Two-mode Dicke model of 20 + 2 qubits with a direct dipole coupling

Qubits with Pauli matrices X, Y, Z form groups of N = 20 and 2, and Σₛ sums over group s. They couple to two untruncated modes through q = a + a†, q′ = b + b† and yₛ = ΣₛXᵢ/√Nₛ. In units of a's quantum,
H = a†a + 4b†b + 0.5Σ₁Zᵢ + 2Σ₂Zᵢ + 0.2qy₁ + 0.5qy₂ − 0.25q′y₁ + 0.6q′y₂ + 0.5y₁y₂.
Enclose the ground energy E over all spin sectors, and ⟨q²⟩.

Bounds and percentage ranges are rounded outwards (lower ends down, upper ends up), and product states' energies are rounded up. Gaps and percentage errors come from the printed numbers.

With |A|² = A†A, a†a = |a − a†|²/4 + q²/4 − 1/2, so the commuting coordinates x = (q, q′, y₁, y₂) have the potential xᵀKx/4, with K = [1, 0, 0.4, 1; 0, 4, −0.5, 1.2; 0.4, −0.5, 0, 1; 1, 1.2, 1, 0]. The qubits' splittings are Δ = 1, 4. If each group were an oscillator (Holstein–Primakoff), the squared frequencies would be the eigenvalues of diag(1, 4, 1, 4)(K + diag(0, 0, 1, 4)), so z⁴ − 34z³ + 288.8z² − 323.8z + 95.3664 = 0 and z ≈ 0.528, 0.731, 11.8, 20.9. The unrounded roots estimate E as (Σ√z − 10)/2 − 14 ≈ −14.2034. A product state with ⟨X⟩ = 0, 0, and each mode in its best Gaussian state, gives E ≤ −14.0000. Ritz's method on 19488 permutation-symmetric states about it gives E ≤ −14.1916, a gain of C ≈ 0.192.

From below, subtract |A|²/4 for one operator A on each mode and each qubit, as if the ground state were a Gaussian in x.
For a: A = (a − a†) + 0.908q − 0.021q′ + 0.124y₁ + 0.209y₂. Its commutator leaves (0.908 − 1)/2 = −0.046.
For b: A = 2(b − b†) − 0.043q + 1.972q′ − 0.261y₁ + 0.318y₂. Its commutator leaves (3.944 − 4)/2 = −0.028.
For a qubit of group 1: A = −icY + 1.009(X − y₁/√20) + (0.123q − 0.13q′ + 0.866y₁ + 0.225y₂)/√20. Its own X has the weight 1.009 + (0.866 − 1.009)/20 = 1.00185, so c = 1/1.00185 ≈ 0.99815 makes the commutator supply 0.5Z. In the sum over the group, Σ(X − y/√N)² = N − y² and its cross terms cancel, so the group costs 20(c² + 1.009²)/4 ≤ 10.072.
For a qubit of group 2: A = −icY + 2.06(X − y₂/√2) + (0.396q + 0.302q′ + 0.429y₁ + 2.011y₂)/√2. Its own X has the weight 2.06 + (2.011 − 2.06)/2 = 2.0355, so c = 4/2.0355 ≈ 1.9651, and the cost is 2(c² + 2.06²)/4 ≤ 4.0527.
Let W's rows be the linear forms in x that end each A. What is left of K is
K + diag(0, 0, 1.009², 2.06²) − WᵀW = [0.001742, 0.000262, −0.000217, −0.000129; 0.000262, 0.002671, 0.000318, −0.000779; −0.000217, 0.000318, 0.000587, −0.000487; −0.000129, −0.000779, −0.000487, 0.004049].
That is positive semidefinite, with the nonzero pivots 0.0017, 0.0026, 5.1e-4, 0.0035, so E ≥ −0.046 − 0.028 − 10.072 − 4.0527 = −14.1987.

With more digits, and with parts of W left out:
restriction | lower bound | gap/C | time
no x in the modes' A (adiabatic) | −16.554 | 12 | 20 ms
W diagonal | −15.928 | 9.0 | 20 ms
no q or q′ in the qubits' A | −14.454 | 1.4 | 20 ms
no y in the modes' A | −14.429 | 1.2 | 20 ms
no restriction | −14.1959 | 0.022 | 20 ms
The oscillator estimate is too low by 3.9% to 6.2% of C.

Re-optimized squares give H + 0.05q² ≥ −14.1412 and H − 0.05q² ≥ −14.2588. Subtracting E ≤ −14.1916 and dividing shows 1.008 ≤ ⟨q²⟩ ≤ 1.344 in the ground state, where a's vacuum has 1.

With one thing changed, and C taken afresh in each row:
change | product state's ⟨X⟩ | its energy | oscillator estimate | E | gap/C
mode–qubit couplings × 0.25 | 0, 0 | −14.00000 | −14.06262 | [−14.06167, −14.06106] | 0.010
× 0.5 | 0, 0 | −14.0000 | −14.0886 | [−14.0870, −14.0859] | 0.013
× 0.75 | 0, 0 | −14.0000 | −14.1341 | [−14.1307, −14.1286] | 0.016
× 1.5 | 0, 0 | −14.000 | −14.471 | [−14.417, −14.396] | 0.053
× 2 | 0, 0.678 | −14.190 | unstable | [−14.901, −14.787] | 0.19
each N × 4 | 0, 0 | −56.0000 | −56.2034 | [−56.2015, −56.1999] | 0.0080
each N × 20 | 0, 0 | −280.00000 | −280.20345 | [−280.20305, −280.20270] | 0.0017